Band bottom of a centred rectangular array of quantum dots with plane group cm

A particle in the infinite continuum has H = −∇²/(4π²) + V. The cell is spanned by perpendicular vectors of lengths 1 and 1.25, with the extra translation (1/2, 1/2). With centres in fractional coordinates, V = −1 in discs of radius 0.13 centred at (1/4, 1/4) and (1/4, 3/4); V = −2.5 in a disc of radius 0.1 centred at (0, 0.05); and V = 0 elsewhere. Bound its least energy E₀.

Bounds are rounded outwards (lower ones down, upper ones up), and each term in a sum's upper bound is rounded up. Percentage widths come from the printed numbers.

The discs fill f = 4×π×0.13²/1.25 ≈ 0.169897 and 2×π×0.1²/1.25 ≈ 0.0502655 of the cell. So ⟨V⟩ ≈ −0.295561, its variance is σ² ≈ 0.3967, and −2.5 ≤ E₀ ≤ −0.2955. Wave vectors are listed in the reciprocal basis, so exp(2πi G·r) is periodic for integers G = (h, j) with h + j even, and |G|² = h² + 0.64j². The ground state is periodic, and every wave but the constant has kinetic energy t = |G|² ≥ 1.64. Temple's bound fails, since 1.64 − 2.5 doesn't exceed ⟨V⟩. Capping all those t at 1.64 lowers H to 1.64 + V minus 1.64 times the projector on the constant. So E is a lower bound if 1.64 + V − E is positive, with harmonic mean at least 1.64. At E = −1.0836 that mean is 1/(0.169897/1.7236 + 0.0502655/0.2236 + 0.7798375/2.7236) ≈ 1.64016.

The Fourier coefficients are V(G) = Σ V f F S, where F = 2J₁(x)/x at x = 2π|G| × radius, and S is the mean of exp(−2πi G·r) over the centres. Let w sum |V(G)|² over a set of equivalent G, so that by Parseval the w total σ². Off the constant, H ≥ t − 2.5, so by the Schur complement any E below −0.86 with Σ w/(t − 2.5 − E) ≤ ⟨V⟩ − E is a lower bound. Try E = −0.95, with F and w calculated from unrounded values:

G | count | t | x | F | S | w | w/(t − 1.55) ≤
(1, 1) | 4 | 1.64 | 1.05, 0.80 | 0.869, 0.921 | 0, 0.951 − 0.309i | 0.0536055 | 0.59562
(0, 2) | 2 | 2.56 | 1.31, 1.01 | 0.801, 0.879 | −1, 0.809 − 0.588i | 0.01280 | 0.01268
(2, 0) | 2 | 4 | 1.63, 1.26 | 0.702, 0.815 | −1, 1 | 0.0005609 | 0.00023
(2, 2) | 4 | 6.56 | 2.09, 1.61 | 0.544, 0.709 | 1, 0.809 − 0.588i | 0.11929 | 0.02382
(1, 3) | 4 | 6.76 | 2.12, 1.63 | 0.533, 0.702 | 0, 0.588 − 0.809i | 0.031084 | 0.00597
(3, 1) | 4 | 9.64 | 2.54, 1.95 | 0.385, 0.594 | 0, 0.951 − 0.309i | 0.022288 | 0.00276
(0, 4) | 2 | 10.24 | 2.61, 2.01 | 0.357, 0.573 | 1, 0.309 − 0.951i | 0.023141 | 0.00267
(2, 4) | 4 | 14.24 | 3.08, 2.37 | 0.200, 0.444 | −1, 0.309 − 0.951i | 0.01237 | 0.00098

The remaining 0.1216, or 31% of σ², has t ≥ 14.76 and adds at most 0.00921. The total, 0.65394, is under ⟨V⟩ − E ≥ 0.65443, so E₀ ≥ −0.95, which beats −1.0836.

Now keep all waves below t = Λ, and write [g] for a function's matrix in them. Schur's bound subtracts ([V²] − [V]²)/(Λ − 2.5 − E) from [V]. Capping the kinetic energy at Λ replaces [V] by [1/(Λ + V − E)]⁻¹ − Λ + E, since a positive g is at least [1/g]⁻¹. Either way, E is a lower bound if t plus that matrix has no eigenvalue below E.

waves | Λ | Ritz (upper) | Schur | capped | width/(⟨V⟩ − E₀) | time
1 | 1.64 | −0.29 | −1.27 | −1.09 | 868% | 3 ms
9 | 6.56 | −0.336 | −0.453 | −0.432 | 104% | 3 ms
23 | 14.2 | −0.377 | −0.401 | −0.399 | 24% | 5 ms
67 | 36 | −0.3867 | −0.3906 | −0.3904 | 4.0% | 13 ms
199 | 102 | −0.38761 | −0.38837 | −0.38836 | 0.81% | 0.1 s
593 | 306 | −0.38778 | −0.38795 | −0.38795 | 0.18% | 1.9 s

So −0.38795 ≤ E₀ ≤ −0.38778. The table's percentages take ⟨V⟩ − E₀ as 0.092219. From 67 waves on, the width falls about as Λ^−1.4. The Ritz state has kinetic energy 0.12, and 18% and 13% of its weight in the two sets of discs, which fill 17% and 5.0%.

Second-order perturbation theory has Σw/t ≈ 0.032686 + 0.005000 + 0.000140 + 0.018184 + 0.004598 + 0.002312 + 0.002260 + 0.000869, plus at most 0.00824. Its energy, in [−0.3699, −0.3616], is provably too high.

At other strengths:

V scaled by | ⟨V⟩ | capped, one wave | E₀ from 199 waves
−1 | 0.2956 | 0.1643 | [0.23923, 0.23953]
0.25 | −0.0739 | −0.0935 | [−0.07853, −0.07849]
1 | −0.2956 | −1.0836 | [−0.38836, −0.38761]
4 | −1.1822 | −8.4596 | [−4.157, −4.126]